Order of two Bloch levels at X in a tetragonal lattice with space group P422

A particle in the infinite continuum has H = −∇² + V, with

V = 0.4 C₁ + 0.5 C₂ − 0.6 C₃
C₁ = cos x + cos y
C₂ = cos x cos z + cos y cos z
C₃ = sin 2x sin y sin z − sin x sin 2y sin z

The coordinates are the phases bᵢ·r of the cell's reciprocal basis, so ∇² = ∂x² + ∂y² + 0.75∂z², with energies in units of ħ²b₁²/2m. Reciprocal vectors G = (h, j, l) have integer entries, and |G|² = h² + j² + 0.75l².

At Bloch vector k = (1/2, 0, 0), sector A is even under (x, y, z) → (−x, −y, z) and (−x, y, −z). Sector B is odd under (−x, −y, z) and (−x, y, −z). Bound their lowest levels, E_A and E_B, and Δ = E_B − E_A.

Bounds are rounded outwards (lower ones down, upper ones up), and each term in a sum's upper bound is rounded up. Percentages and bounds on Δ come from the printed numbers.

Term by term V ≥ −(0.4×2 + 0.5×2 + 0.6×2) = −3, and subdividing the cell proves V ≥ v = −1.81.

Sector A has symmetrized waves of kinetic energy 0.25, 1, 1.25, …, of which ten are needed.

function | kinetic energy t | mean square
f₁ = cos(x/2) | 0.25 | 1/2
f₂ = cos(x/2) cos z | 1 | 1/4
f₃ = cos(x/2) cos y | 1.25 | 1/4
f₄ = cos(x/2) cos y cos z | 2 | 1/8
f₅ = cos(3x/2) | 2.25 | 1/2
f₆ = cos(3x/2) cos z | 3 | 1/4
f₇ = sin(3x/2) sin y sin z | 4 | 1/8
f₈ = sin(x/2) sin 2y sin z | 5 | 1/8
f₉ = sin(3x/2) sin 2y sin z | 7 | 1/8
f₁₀ = sin(5x/2) sin y sin z | 8 | 1/8

C₁f₁ = (1/2) f₁ + f₃ + (1/2) f₅
C₂f₁ = (1/2) f₂ + f₄ + (1/2) f₆
C₃f₁ = (1/2) f₇ − (1/2) f₈ − (1/2) f₉ + (1/2) f₁₀
Vf₁ = 0.2 f₁ + 0.25 f₂ + 0.4 f₃ + 0.5 f₄ + 0.2 f₅ + 0.25 f₆ − 0.3 f₇ + 0.3 f₈ + 0.3 f₉ − 0.3 f₁₀

So f₁ has energy θ = 0.25 + 0.2 = 0.45, and squared couplings (after normalization) w₂ = 0.25²/2 = 0.03125, w₃ = 0.4²/2 = 0.08, w₄ = 0.5²/4 = 0.0625, w₅ = 0.2² = 0.04, w₆ = 0.25²/2 = 0.03125, w₇ = 0.3²/4 = 0.0225, w₈ = 0.3²/4 = 0.0225, w₉ = 0.3²/4 = 0.0225 and w₁₀ = 0.3²/4 = 0.0225. W = V − v is nonnegative with mean 2.01 in f₁, so Cauchy–Schwarz gives W ≥ |Wf₁⟩⟨Wf₁|/⟨f₁, Wf₁⟩ (Aronszajn). This rank-one term lifts the lowest level of −∇² + v from −1.56 to at least E, for any E between that and the next level, −0.81, at which Σ w/(t + v − E) ≤ 2.01²/(E + 1.56) − 2.01. At E = −0.83 the left side is 0.03125/0.02 + 0.08/0.27 + 0.0625/1.02 + 0.04/1.27 + 0.03125/2.02 + 0.0225/3.02 + 0.0225/4.02 + 0.0225/6.02 + 0.0225/7.02 ≤ 1.563 + 0.297 + 0.062 + 0.032 + 0.016 + 0.008 + 0.006 + 0.004 + 0.004 = 1.992 and the right is at least 3.524, so E_A ≥ −0.83. V averages 0.2 in f₃, so f₁ + u f₃ has energy (0.45 + 0.4 u + 0.725 u²)/(1 + 0.5 u²), and u = −0.37 gives E_A ≤ 0.38.

Sector B starts at t = 0.25, 1, 1.25, …, of which ten are needed.

function | t | mean square
g₁ = sin(x/2) | 0.25 | 1/2
g₂ = sin(x/2) cos z | 1 | 1/4
g₃ = sin(x/2) cos y | 1.25 | 1/4
g₄ = sin(x/2) cos y cos z | 2 | 1/8
g₅ = sin(3x/2) | 2.25 | 1/2
g₆ = sin(3x/2) cos z | 3 | 1/4
g₇ = cos(3x/2) sin y sin z | 4 | 1/8
g₈ = cos(x/2) sin 2y sin z | 5 | 1/8
g₉ = cos(3x/2) sin 2y sin z | 7 | 1/8
g₁₀ = cos(5x/2) sin y sin z | 8 | 1/8

C₁g₁ = −(1/2) g₁ + g₃ + (1/2) g₅
C₂g₁ = −(1/2) g₂ + g₄ + (1/2) g₆
C₃g₁ = (1/2) g₇ − (1/2) g₈ + (1/2) g₉ − (1/2) g₁₀
Vg₁ = −0.2 g₁ − 0.25 g₂ + 0.4 g₃ + 0.5 g₄ + 0.2 g₅ + 0.25 g₆ − 0.3 g₇ + 0.3 g₈ − 0.3 g₉ + 0.3 g₁₀

Here θ = 0.25 − 0.2 = 0.05, and w₂ = 0.25²/2 = 0.03125, w₃ = 0.4²/2 = 0.08, w₄ = 0.5²/4 = 0.0625, w₅ = 0.2² = 0.04, w₆ = 0.25²/2 = 0.03125, w₇ = 0.3²/4 = 0.0225, w₈ = 0.3²/4 = 0.0225, w₉ = 0.3²/4 = 0.0225 and w₁₀ = 0.3²/4 = 0.0225. Now W has mean 1.61, and E = −0.84 lies between −1.56 and −0.81. The sum is 0.03125/0.03 + 0.08/0.28 + 0.0625/1.03 + 0.04/1.28 + 0.03125/2.03 + 0.0225/3.03 + 0.0225/4.03 + 0.0225/6.03 + 0.0225/7.03 ≤ 1.042 + 0.286 + 0.061 + 0.032 + 0.016 + 0.008 + 0.006 + 0.004 + 0.004 = 1.459, against 1.61²/0.72 − 1.61 ≥ 1.99, so E_B ≥ −0.84. V averages −0.2 in g₃, so g₁ + u g₃ has energy (0.05 + 0.4 u + 0.525 u²)/(1 + 0.5 u²), and u = −0.37 gives E_B ≤ −0.02.

So far −1.22 ≤ Δ ≤ 0.81, which leaves the order open. Now let P project on a sector's n functions of least kinetic energy, listed above or not. Ritz's upper bound ignores the rest. Schur's lower bound keeps the couplings to them, but lowers V to −1.81 among them. Aronszajn's lowers W = V + 1.81 ≥ 0 to WP(PWP)⁻¹PW, and also bounds the second level, which Temple's inequality needs.

sector | n | Ritz (upper) | Schur | Aronszajn | Temple | (upper − best lower)/splitting | time
A | 1 | 0.45 | −0.85 | −0.83 | no bound | 251% | 4 ms
A | 3 | 0.37 | −0.04 | 0.03 | no bound | 67% | 5 ms
A | 7 | 0.320 | 0.265 | 0.271 | 0.084 | 9.6% | 5 ms
A | 16 | 0.2987 | 0.2888 | 0.2890 | 0.2178 | 1.9% | 6 ms
A | 37 | 0.29170 | 0.29129 | 0.29129 | 0.28582 | 0.080% | 11 ms
A | 85 | 0.2913679 | 0.2913578 | 0.2913578 | 0.2910973 | 0.0020% | 25 ms
B | 1 | 0.05 | −0.87 | −0.84 | no bound | 174% | 4 ms
B | 3 | −0.08 | −0.44 | −0.36 | −1.23 | 55% | 5 ms
B | 7 | −0.192 | −0.239 | −0.232 | −0.343 | 7.8% | 5 ms
B | 16 | −0.2138 | −0.2208 | −0.2207 | −0.2592 | 1.4% | 6 ms
B | 37 | −0.21886 | −0.21932 | −0.21932 | −0.22383 | 0.090% | 11 ms
B | 85 | −0.2192481 | −0.2192544 | −0.2192544 | −0.2193740 | 0.0012% | 28 ms

Hence −0.5106223 ≤ Δ ≤ −0.5106059, and B is lower. Among all the levels at this k (uncertified), E_A is band 2 and E_B is band 1.

First-order perturbation theory gives Δ = −0.4. Second order gives 0.45 − 0.03125/0.75 − 0.08/1 − 0.0625/1.75 − 0.04/2 − 0.03125/2.75 − 0.0225/3.75 − 0.0225/4.75 − 0.0225/6.75 − 0.0225/7.75 ≈ 0.2443 for A, which is provably too low, by about 9.2% of |Δ|. For B it gives 0.05 − 0.03125/0.75 − 0.08/1 − 0.0625/1.75 − 0.04/2 − 0.03125/2.75 − 0.0225/3.75 − 0.0225/4.75 − 0.0225/6.75 − 0.0225/7.75 ≈ −0.1557, which is provably too high, by about 12% of |Δ|.

Against E_A ≈ 0.2914, at n = 7 the Ritz value, 0.3199, is 0.0285 too high and the Schur bound, 0.2652, is 0.0262 too low. The omitted part of the state has mean kinetic energy 4.6 and mean potential 0.04 (uncertified), where the bound assumes −1.81. Giving every omitted function the least of their kinetic energies, 3.25, makes the Schur bound 0.2024, which multiplies its error by 3.4. Using the floor −3 instead makes the Schur bound 0.0534, which multiplies its error by 9.1.